Chiral two-photon Rabi model with a Kerr term: lowest level of a sector

A doublet (σz = ±1, σ₊ = σ₋† = |↑⟩⟨↓|) couples to untruncated oscillators a and b. In units of a's quantum,
H = a†a + 1.5b†b + 0.25σz + 0.25a†²a² + 0.25(a²σ₊ + a†²σ₋) + 0.25(b†²σ₊ + b²σ₋).
Enclose the lowest energy E among the states that H connects to |0,0,↓⟩ (no quanta in a, none in b).

Bounds are rounded outwards (lower ones down, upper ones up). Gaps, misses and percentage errors come from the printed numbers.

a²σ₊ annihilates |0,0,↓⟩, and b†²σ₊ and a†²σ₋ alternately generate |0,0,↓⟩, |0,2,↑⟩, |2,2,↓⟩, |2,4,↑⟩, |4,4,↓⟩, …. In this chain d(n) = ⟨n|H|n⟩ and β(n) = ⟨n−1|H|n⟩², counting sites from 0.
|2j,2j,↓⟩: d(2j) = 2j + 1.5(2j) − 0.25 + 0.25(2j)(2j−1) = j² + 4.5j − 0.25, β(2j) = 0.0625(2j)(2j−1).
|2j,2j+2,↑⟩: d(2j+1) = 2j + 1.5(2j+2) + 0.25 + 0.25(2j)(2j−1) = j² + 4.5j + 3.25, β(2j+1) = 0.0625(2j+2)(2j+1).
Thus d = −0.25, 3.25, 5.25, 8.75, 12.75, 16.25, 22.25, 25.75, … and β = 0, 0.125, 0.125, 0.75, 0.75, 1.875, 1.875, 3.5, ….

For any weight q > 0, a link can lower the energy by at most qψ(n)² + (β/q)ψ(n−1)², by a completed square. So H ≥ diag R, with R(n) = d(n) − q(n) − β(n+1)/q(n+1) and q(0) = 0. The weights q(2j) = 1.25(2j) and q(2j+1) = 1.25(2j+2) give
R(2j) = j² + 4.5j − 0.25 − 1.25(2j) − 0.05(2j+1) = j² + 1.9j − 0.3,
R(2j+1) = j² + 4.5j + 3.25 − 1.25(2j+2) − 0.05(2j+1) = j² + 1.9j + 0.7.
So R = −0.3, 0.7, 2.6, 3.6, 7.5, … and E ≥ R(0) = −0.3.

Now keep sites 0 to 3 exact. Beyond site 3, R(n) ≥ R(4) = 7.5 ≥ x = −0.2857, so there the pivots of H − x, eliminated inwards by p(n) = d(n) − x − β(n+1)/p(n+1), are at least q(n). From q(4) = 5, rounding down:
p(3): 9.0357 − 0.75/5 → 8.8857
p(2): 5.5357 − 0.75/8.8857 → 5.4512
p(1): 3.5357 − 0.125/5.4512 → 3.5127
p(0): 0.0357 − 0.125/3.5127 → 0.0001
All are positive, so E ≥ −0.2857. The state ψ = (100, −10, 1) has Σψ² = 10101 and Σdψ² = −2500 + 325 + 5.25 = −2169.75, and the links subtract 2(1000√0.125 + 10√0.125) ≥ 714.1, so ⟨H⟩ ≤ (−2169.75 − 714.1)/10101 ≤ −0.2855.

The coupling lowers the level by S = d(0) − E ≈ 0.0356. Each row is a separate certificate, whose pivots keep more digits than the worked ones.
last site kept | lower (pivots) | upper (chain cut there) | gap/S | time
1 | −0.28586 | −0.28535 | 0.014 | 3 ms
2 | −0.2855885 | −0.2855821 | 1.8e-4 | 4 ms
3 | −0.285585621 | −0.285585561 | 1.7e-6 | 3 ms

The bound −0.3 misses by 40% of S, of which 70% is ⟨R⟩ − R(0) and 30% the dropped squares. Uncertified, ⟨a†a⟩ ≈ 8.51e-5, ⟨b†b⟩ ≈ 0.0201 and ⟨σz⟩ ≈ −0.980.

Second-order perturbation theory about site 0 gives −0.25 − 0.125/3.5 ≈ −0.2857143, which is too low by 0.36% of S. Fourth order adds (0.125/3.5²)(0.125/3.5 − 0.125/5.5) ≈ 0.0001325, and the sum, −0.2855818, is too high by 0.011% of S.

With the couplings scaled by λ, new round weights, and the miss and S taken from each row's upper bound:
λ | bound from the least R | E | its miss/S
0.25 | −0.253125 | [−0.252232, −0.252231] | 40%
0.5 | −0.26250 | [−0.25893, −0.25892] | 40%
1.5 | −0.3438 | [−0.3298, −0.3297] | 18%
2 | −0.4500 | [−0.3910, −0.3909] | 42%
3 | −0.6250 | [−0.5634, −0.5633] | 20%